Lowest level of an undecomino with free, hard and attractive walls

· · · A ·
B C D E F
G H · I ·
J K · · ·

In the union of these 11 unit squares, a particle has the energy ∫|∇ψ|² + ∮αψ², so that ∂ψ/∂n + αψ = 0 on the boundary. Here α = −1 along the top of F; α = ∞ (hard, ψ = 0) along the left of BGJ, the bottom of JK and the left of I; and α = 0 (free, or Neumann) on every other wall. Bound the lowest eigenvalue λ, in the continuum, and decide its sign. How does λ respond to a change of one wall?

Bounds are rounded outwards (lower ones down, upper ones up). Gaps come from the printed numbers.

Along a straight run of squares, the energy per unit probability is at least the lowest level of an interval with the same length and end coefficients.

direction | runs | length | α at the ends | level ≥
along x | A | 1 | 0, 0 | 0
along x | BCDEF | 5 | 0, ∞ | 0.098
along x | GH, JK | 2 | 0, ∞ | 0.616
along x | I | 1 | 0, ∞ | 2.467
along y | AEI | 3 | 0, 0 | 0
along y | BGJ, CHK | 3 | 0, ∞ | 0.274
along y | D | 1 | 0, 0 | 0
along y | F | 1 | −1, 0 | −1.440

No square's two runs are cheaper than F's, so slicing gives λ ≥ −1.342.

From above, try a piecewise bilinear ψ with these corner values:

 ·  ·  ·  7  6  ·
 0  0  1  4  9 19
 0  0  1  0  6 10
 0  0  0  0  1  ·
 0  0  0  ·  ·  ·

Summed over A to K, ∫|∇ψ|² = (60 + 0 + 6 + 46 + 256 + 546 + 0 + 4 + 136 + 0 + 0)/6 = 527/3 and ∫ψ² = (1542 + 0 + 12 + 100 + 940 + 4620 + 0 + 4 + 172 + 0 + 0)/36 = 3695/18. The integral of ψ² is 613/3 where α = −1. So λ ≤ −516/3695 ≤ −0.1396.

Hersch's method gives each shared edge its own number p, and adds p∫ψ² over that edge to the energy on one side and −p∫ψ² on the other, which changes nothing in total. Each square then separates into intervals with these Robin coefficients at their ends (α at walls), and λ is at least the lowest square's level. The table gives each interval's two coefficients and its ground state, with rounded constants and coordinates measured within the square, and adds up the exact levels, each rounded down.

square | x ends: ground state | y ends: ground state | level ≥
A | (0, 0): 1 | (−0.43, 0): cosh(0.707(1−y)) | −0.500
B | (∞, −1.29): sinh(0.960x) | (0.51, 0): cos(0.659(1−y)) | −0.923 + 0.433 = −0.490
C | (1.29, −1.17): sinh(1.16x + 1.5) | (1.17, 0): cos(0.910(1−y)) | −1.340 + 0.827 = −0.513
D | (1.17, −0.8): sinh(0.711x + 0.71) | (0, 0): 1 | −0.506
E | (0.8, −1.39): cosh(1.44x + 0.63) | (1.62, 0.43): cos(1.25y − 0.91) | −2.061 + 1.554 = −0.507
F | (1.39, 0): cos(0.964(1−x)) | (0, −1): cosh(1.20y) | 0.929 − 1.440 = −0.511
G | (∞, −1.2): sinh(0.790x) | (1.37, −0.51): sin(0.354y + 0.25) | −0.625 + 0.125 = −0.500
H | (1.2, 0): cos(0.918(1−x)) | (1.34, −1.17): sinh(1.15y + 1.3) | 0.842 − 1.329 = −0.487
I | (∞, 0): sin(πx/2) | (0, −1.62): cosh(1.73y) | 2.467 − 2.980 = −0.513
J | (∞, −0.76): sin(0.828x) | (∞, −1.37): sinh(1.09y) | 0.686 − 1.196 = −0.510
K | (0.76, 0): cos(0.775(1−x)) | (∞, −1.34): sinh(1.05y) | 0.601 − 1.093 = −0.492

Hence λ ≥ −0.513, set by C and I. Subdividing tightens this. Each row below uses the optimal p on its grid for the lower bound, and Rayleigh–Ritz with piecewise biquadratic functions for the upper one. The best trial state's kinetic energy is 1.03. Graded parts grow as 1:3:5:… from both ends.

parts per side | numbers p | functions | lower | upper | gap/kinetic energy | time
1 | 12 | 51 | −0.509 | −0.389 | 12% | 10 ms
2 equal | 68 | 191 | −0.484 | −0.411 | 7.1% | 20 ms
4 graded | 312 | 735 | −0.450 | −0.425 | 2.4% | 50 ms
8 graded | 1328 | 2879 | −0.4371 | −0.4290 | 0.79% | 0.1 s
16 graded | 5472 | 11391 | −0.4329 | −0.4300 | 0.28% | 0.8 s

The attraction pulls λ below zero, which the bilinear trial state is the first to prove.

With a single wall changed, the same two methods give these enclosures of λ, for seven of the 14 walls.

wall | α | lower | upper
top of F | −1 → 0 | 0.3607 | 0.3702
bottom of JK | ∞ → 0 | −0.4342 | −0.4298
left of I | ∞ → 0 | −0.5262 | −0.5246
left of BGJ | ∞ → 0 | −0.4347 | −0.4303
bottom of D | 0 → ∞ | −0.4140 | −0.4118
bottom of I | 0 → ∞ | −0.4233 | −0.4190
top of A | 0 → ∞ | −0.3507 | −0.3464